Casimir bounds for Ni₁₂ as a truncated tetrahedron

All 12 sites are Ni²⁺ (s = 1). H = Σ J Sᵢ·Sⱼ over 18 bonds (model values, cm⁻¹):
J = 20 on the path 1–2–…–12, 1–11, 1–12, 2–4, 3–9, 5–7, 6–12, 8–10
Bound E₀, the lowest of its 531,441 energies, by splitting H into solvable pieces.

Bounds are rounded outwards (lower ones down, upper ones up). Gaps, the slack and its shares come from the printed numbers.

If H is a sum of pieces, E₀ is at least the sum of their lowest eigenvalues. S(A) sums the spins on the sites A, so S(A)² = Σ s(s+1) + 2Σ Sᵢ·Sⱼ. Two such spins of sizes a and b, coupled to c (written a ⊗ b → c), have S(A)·S(B) = [c(c+1) − a(a+1) − b(b+1)]/2. Images are under the 24 symmetries generated by (1 2)(3 11)(4 12)(5 6)(9 10), (3 4)(5 9)(6 10)(7 8)(11 12) and (1 9 5)(2 3 4)(6 11 8)(7 12 10).

Minimizing each bond, E₀ ≥ −18×20×1×(1 + 1) = −720. That would need S₁·S(2,11,12) = −3×2 = −6, below its minimum −4.

A star is a site with some of its neighbours. A linear program shares the couplings among stars:
  10 S₁·S(2,11,12) ≥ −10×1×(3 + 1) = −40 [12 images]
Pairs in several pieces get their full J: 2×10 = 20 on 1–2, 1–11 (and pairs equivalent by symmetry). So E₀ ≥ −12×40 = −480. Triangles such as S(1,11,12)² gain nothing.

S(A)², S(B)² and S(A)·S(B) commute, so mixed pieces are solvable too, bonded or not:
  −0.5 S(1,2)·S(3,4,11,12) + S(1,2)² is least at 1 ⊗ 4 → 5: −0.5×4 + 2 = 0 [6 images]
  9 S₁·S(2,11,12) + 1.5 S(2,11,12)² is least at 1 ⊗ 3 → 2: 9×(−4) + 1.5×12 = −18 [12 images]
  −2.5 S₁·S₃ ≥ −2.5×1×1 = −2.5 [24 images]
Pairs in several pieces get their full J: 2×9 + 2 = 20 on 1–2; 3 − 0.5 − 2.5 = 0 on 1–3; 2×9 + 3 − 2×0.5 = 20 on 1–11 (and pairs equivalent by symmetry). Subtract the squares' s(s+1) terms, 66×2 = 132. So E₀ ≥ −12×18 − 24×2.5 − 132 = −408.

Any state's mean energy bounds E₀ from above. A collinear state with 2, 3, 5, 6, 8, 11 down frustrates 1–12, 2–3, 5–6, 9–10 and gives −14×20 + 4×20 = −200. In a coupled state Sᵢ acts as gᵢS(A) (projection theorem), with g = 1 at first. Joining A to B adds the energy K times the product S(A)·S(B), where K = Σ J gᵢgⱼ over the bonds between them:
  Align S(3,10) to 2: g = 1/2.
  Align S(5,12) to 2: g = 1/2.
  S(5,12) with S₆, 2 ⊗ 1 → 1: product (2 − 6 − 2)/2 = −3, K = 2×20×(1/2) = 20, energy −60; g scales by (6 − 3)/2 = 3/2 and −1/2.
  S(3,10) with S₉, 2 ⊗ 1 → 1: product (2 − 6 − 2)/2 = −3, K = 2×20×(1/2) = 20, energy −60; g scales by (6 − 3)/2 = 3/2 and −1/2.
  S₇ with S₈, 1 ⊗ 1 → 0: product (0 − 2 − 2)/2 = −2, K = 20, energy −40.
  S₁ with S(3,9,10), 1 ⊗ 1 → 2: product (6 − 2 − 2)/2 = 1, K = 0, energy 0; g scales by 1/2 and 1/2.
  S(1,3,9,10) with S₁₁, 2 ⊗ 1 → 1: product (2 − 6 − 2)/2 = −3, K = 20×(1/2) + 20×(3/8) = 17.5, energy −52.5; g scales by (6 − 3)/2 = 3/2 and −1/2.
  S(1,3,9,10,11) with S₄, 1 ⊗ 1 → 2: product (6 − 2 − 2)/2 = 1, K = 20×(9/16) = 11.25, energy 11.25; g scales by 1/2 and 1/2.
  S(1,3,4,9,10,11) with S(5,6,12), 2 ⊗ 1 → 1: product (2 − 6 − 2)/2 = −3, K = 20×(3/8)×(3/4) + 20×(1/2)×(3/4) + 20×(−1/4)×(3/4) = 9.375, energy −28.125; g scales by (6 − 3)/2 = 3/2 and −1/2.
  S(1,3,4,5,6,9,10,11,12) with S₂, 1 ⊗ 1 → 0: product (0 − 2 − 2)/2 = −2, K = 20×(9/16) + 20×(27/64) + 20×(3/4) = 34.6875, energy −69.375.
So E₀ ≤ −2×60 − 40 − 52.5 + 11.25 − 28.125 − 69.375 = −298.75, with S = 0.

method | certified E₀ | relative gap to −343.90
18 bonds | ≥ −720.00 | 109%
+ 48 stars | ≥ −480.00 | 40%
+ 4 triangles | ≥ −480.00 | 40%
42 pieces as above | ≥ −408.00 | 19%
best mixed pieces found on pairs, ≤ 6 connected sites, stars or bicliques (<0.1 s) | ≥ −406.96 | 18%
SDP, ⟨O†O⟩ ≥ 0 for O linear in the spins (5 moments, <0.1 s) | ≥ −480.01 | 40%
SDP, O quadratic (117 moments, 0.1 s) | ≥ −359.00 | 4.4%
collinear | ≤ −200.00 | 42%
coupled | ≤ −298.75 | 13%
matrix-product state (80 multiplets kept, S = 0, 0.9 s) | ≤ −343.90 | 0

Uncertified ⟨Sᵢ·Sⱼ⟩, averaged over images, in the matrix-product state (coupled state in brackets): −1.573 (−1.396) on 1–2, −0.646 (−0.547) on 1–11. The last split's slack, −343.9 + 408 = 64.1, divides among its pieces by how far their means in that state (from unrounded correlations) exceed their minima:
piece | mean | minimum | share with images
−2.5 S₁·S₃ | −1.12 | −2.5 | 52%
9 S₁·S(2,11,12) + 1.5 S(2,11,12)² | −16.03 | −18 | 37%
−0.5 S(1,2)·S(3,4,11,12) + S(1,2)² | 1.25 | 0 | 12%
Rounding makes the shares total 101%.